The hyperfine ground state of a colour centre with 16 nuclei

A spin 1, S₁, has H = Σ A S₁·I (model values, MHz) with 1 × ²⁹Si (I = 1/2, A = 40), 6 × ¹³C (I = 1/2, A = 24), 3 × ¹³C (I = 1/2, A = 3) and 6 × ¹³C (I = 1/2, A = −6). Bound the lowest energy E₀.

Bounds are rounded outwards (lower ones down, upper ones up), term by term in the sums for δ. Errors come from the printed bounds.

E₀ is at least the sum of the minima of H's parts, and for spins a ≤ b a dot product lies between −a(b+1) and ab. Nucleus by nucleus, E₀ ≥ −40×(1/2)×(1 + 1) − 6×24×(1/2)×(1 + 1) − 3×3×(1/2)×(1 + 1) − 6×6×1×(1/2) = −211.

Call the groups' total spins S₂ to S₅. A star of bonds has no sign problem, so by Perron–Frobenius the ground state has each at its largest size, K = 1/2 for S₂, 6×1/2 = 3 for S₃, 3×1/2 = 3/2 for S₄ and 6×1/2 = 3 for S₅. Lieb–Mattis gives its total spin, S = |1/2 + 3 + 3/2 − 3 − 1| = 1. The collinear state gives E₀ ≤ −1×(40×1/2 + 24×3 + 3×3/2 + 6×3) = −114.5, and group by group E₀ ≥ −40×(1/2)×(1 + 1) − 24×1×(3 + 1) − 3×1×(3/2 + 1) − 6×1×3 = −161.5.

Slice the couplings into nested layers, each with one coupling to a sum of spins S(…):
  16 S₁·S₂ ≥ −16×(1/2)×(1 + 1) = −16
  21 S₁·S(2,3) ≥ −21×1×(7/2 + 1) = −94.5
  3 S₁·S(2,3,4) ≥ −3×1×(5 + 1) = −18
  −6 S₁·S₅ ≥ −6×1×3 = −18
So E₀ ≥ −146.5.

The negative couplings give at least −18, and the positive ones can be treated better. Split S₁ into 2 spins 1/2, and minimize each alone. For spin 1/2 and A > 0 the ground state has every group up and the central spin down, mixed with single flip-flops. Its energy is −ΣAK/2 − δ, where the secular equation reads δ = Σ A²K/(2ΣAK + 2δ − A). Here 2ΣAK = 193 and A²K = 40²×1/2 = 800, 24²×3 = 1728, 3²×3/2 = 13.5. The right side falls with δ, so upper and lower bounds alternate, starting from half the largest A:
  δ ≤ 20 gives δ ≥ 800/193 + 1728/209 + 13.5/230 ≥ 4.14 + 8.26 + 0.05 = 12.45
  δ ≥ 12.45 gives δ ≤ 800/177.9 + 1728/193.9 + 13.5/214.9 ≤ 4.5 + 8.92 + 0.07 = 13.49
  δ ≤ 13.49 gives δ ≥ 800/179.98 + 1728/195.98 + 13.5/216.98 ≥ 4.444 + 8.817 + 0.062 = 13.323
  δ ≥ 13.323 gives δ ≤ 800/179.646 + 1728/195.646 + 13.5/216.646 ≤ 4.454 + 8.833 + 0.063 = 13.35
So E₀ ≥ −18 − 2×(193/4 + 13.35) = −141.2.

From above, couple spins of sizes a and b to c (a ⊗ b → c), step by step. In a coupled state Sᵢ acts as gᵢS(X) (projection theorem), with g = 1 at first. Joining X to Y adds the energy G times the product S(X)·S(Y), where G = Σ A gᵢgⱼ over the bonds between them:
  Align S(2,3) to 7/2: g = 1/7 for spin 1/2 and 6/7 for spin 3.
  S₁ with S(2,3), 1 ⊗ 7/2 → 5/2: product (8.75 − 2 − 15.75)/2 = −4.5, G = 40×(1/7) + 24×(6/7) = 184/7, energy −828/7; g scales by (2 − 4.5)/8.75 = −2/7 and 9/7.
  S(1,2,3) with S₄, 5/2 ⊗ 3/2 → 4: product (20 − 8.75 − 3.75)/2 = 3.75, G = 3×(−2/7) = −6/7, energy −45/14; g scales by (8.75 + 3.75)/20 = 5/8 and 3/8.
  S(1,2,3,4) with S₅, 4 ⊗ 3 → 1: product (2 − 20 − 12)/2 = −15, G = −6×(−5/28) = 15/14, energy −225/14.
So E₀ ≤ −828/7 − 45/14 − 225/14 = −963/7, with S = 1.

Diagonalizing 134 states certifies −139.66 ≤ E₀ ≤ −139.65 MHz. Measured from the upper end, and relative to the 25.15 that it gains below the collinear state, the errors are 284% for nuclei, 87% for groups, 27% for layers, 6.2% for δ and 8.3% for the coupled state. At total Sᶻ = 1, ⟨Sᶻ⟩ ≈ −0.409 for S₁, 0.226 for S₂, 1.491 for S₃, 1.102 for S₄ and −1.410 for S₅.